A particle in a wavy disc with the harmonics 1, 3 and 4

A hard wall follows (1.25ρ cos t, ρ sin t), with ρ = 1 + 0.2 cos t + 0.05 cos 3t − 0.05 cos 4t. Bound the lowest eigenvalue λ of the continuum −∇² inside.

Bounds, including those on the sums u and v, are rounded outwards (lower ones down, upper ones up). Percentages come from the printed bounds.

The area is 1.278125π, so Faber–Krahn gives λ ≥ 4.524. In polar coordinates, these two sums solve −∇²ψ = k²ψ exactly, for k = 2.13 and 2.22:

u = J₀(2.13r) + 0.41 J₁(2.13r) cos θ + 0.45 J₂(2.13r) cos 2θ + 0.4 J₃(2.13r) cos 3θ − 0.88 J₄(2.13r) cos 4θ
v = J₀(2.22r) + 0.51 J₁(2.22r) cos θ + 0.35 J₂(2.22r) cos 2θ + 0.53 J₃(2.22r) cos 3θ − 0.85 J₄(2.22r) cos 4θ

Along the part of the wall that symmetry doesn't repeat, with each term rounded to three decimals and left out if that gives zero:

t | r, θ | u on the wall | v on the wall
0° | 1.500, 0.0° | −0.319 + 0.108 + 0.218 + 0.137 − 0.140 = 0.004 | −0.351 + 0.106 + 0.167 + 0.193 − 0.152 = −0.037
15° | 1.486, 12.1° | −0.311 + 0.110 + 0.199 + 0.109 − 0.090 = 0.017 | −0.344 + 0.110 + 0.153 + 0.153 − 0.098 = −0.026
30° | 1.429, 24.8° | −0.274 + 0.120 + 0.142 + 0.034 + 0.019 = 0.041 | −0.313 + 0.126 + 0.110 + 0.048 + 0.021 = −0.008
45° | 1.309, 38.7° | −0.180 + 0.133 + 0.047 − 0.047 + 0.084 = 0.037 | −0.226 + 0.149 + 0.037 − 0.068 + 0.092 = −0.016
60° | 1.148, 54.2° | −0.021 + 0.122 − 0.062 − 0.079 + 0.048 = 0.008 | −0.072 + 0.145 − 0.050 − 0.114 + 0.054 = −0.037
75° | 1.010, 71.5° | 0.138 + 0.073 − 0.138 − 0.051 − 0.011 = 0.011 | 0.087 + 0.089 − 0.113 − 0.074 − 0.012 = −0.023
90° | 0.950, 90.0° | 0.210 − 0.161 − 0.031 = 0.018 | 0.161 − 0.132 − 0.035 = −0.006
105° | 0.976, 108.5° | 0.178 − 0.074 − 0.133 + 0.047 − 0.009 = 0.009 | 0.128 − 0.091 − 0.109 + 0.069 − 0.011 = −0.014
120° | 1.041, 125.8° | 0.100 − 0.133 − 0.057 + 0.063 + 0.035 = 0.008 | 0.049 − 0.160 − 0.046 + 0.092 + 0.039 = −0.026
135° | 1.068, 141.3° | 0.069 − 0.174 + 0.040 + 0.031 + 0.043 = 0.009 | 0.017 − 0.209 + 0.033 + 0.045 + 0.047 = −0.067
150° | 1.016, 155.2° | 0.131 − 0.209 + 0.113 − 0.017 + 0.006 = 0.024 | 0.080 − 0.254 + 0.092 − 0.025 + 0.007 = −0.100
165° | 0.922, 167.9° | 0.245 − 0.232 + 0.141 − 0.040 − 0.019 = 0.095 | 0.197 − 0.286 + 0.116 − 0.058 − 0.021 = −0.052
180° | 0.875, 180.0° | 0.303 − 0.239 + 0.145 − 0.043 − 0.023 = 0.143 | 0.257 − 0.296 + 0.119 − 0.064 − 0.026 = −0.010

A fine grid with a bound on the second derivative proves u ≥ 0.0037 and v ≤ −0.0050 on the whole wall. As v(0) = 1, a nodal domain of v lies inside, so λ ≤ 2.22² = 4.9284. If u were negative somewhere inside, that nodal domain would have the level 2.13², and so by Faber–Krahn an area of at least 1.274π. For r ≤ 0.1, |Jₘ(x)| ≤ (x/2)ᵐ/m! gives u ≥ J₀(0.213) − 0.047 > 0. The remaining area 1.268125π is too small. So u is positive, and by Barta λ ≥ 2.13² = 4.5369. Linear programs for the coefficients, which must leave a margin for the gaps in the grid, give:

highest order | lower | upper | gap/upper | time
0 | 2.57 | 7.56 | 66% | 0.1 s
1 | 3.53 | 6.42 | 45% | 0.2 s
2 | 4.22 | 5.28 | 20% | 0.3 s
4 | 4.58 | 4.89 | 6.3% | 0.3 s
7 | 4.65 | 4.80 | 3.1% | 0.5 s
11 | 4.702 | 4.752 | 1.1% | 0.8 s
17 | 4.714 | 4.741 | 0.57% | 1.3 s

The best lower bound, 4.714, beats Faber–Krahn by 4.2%.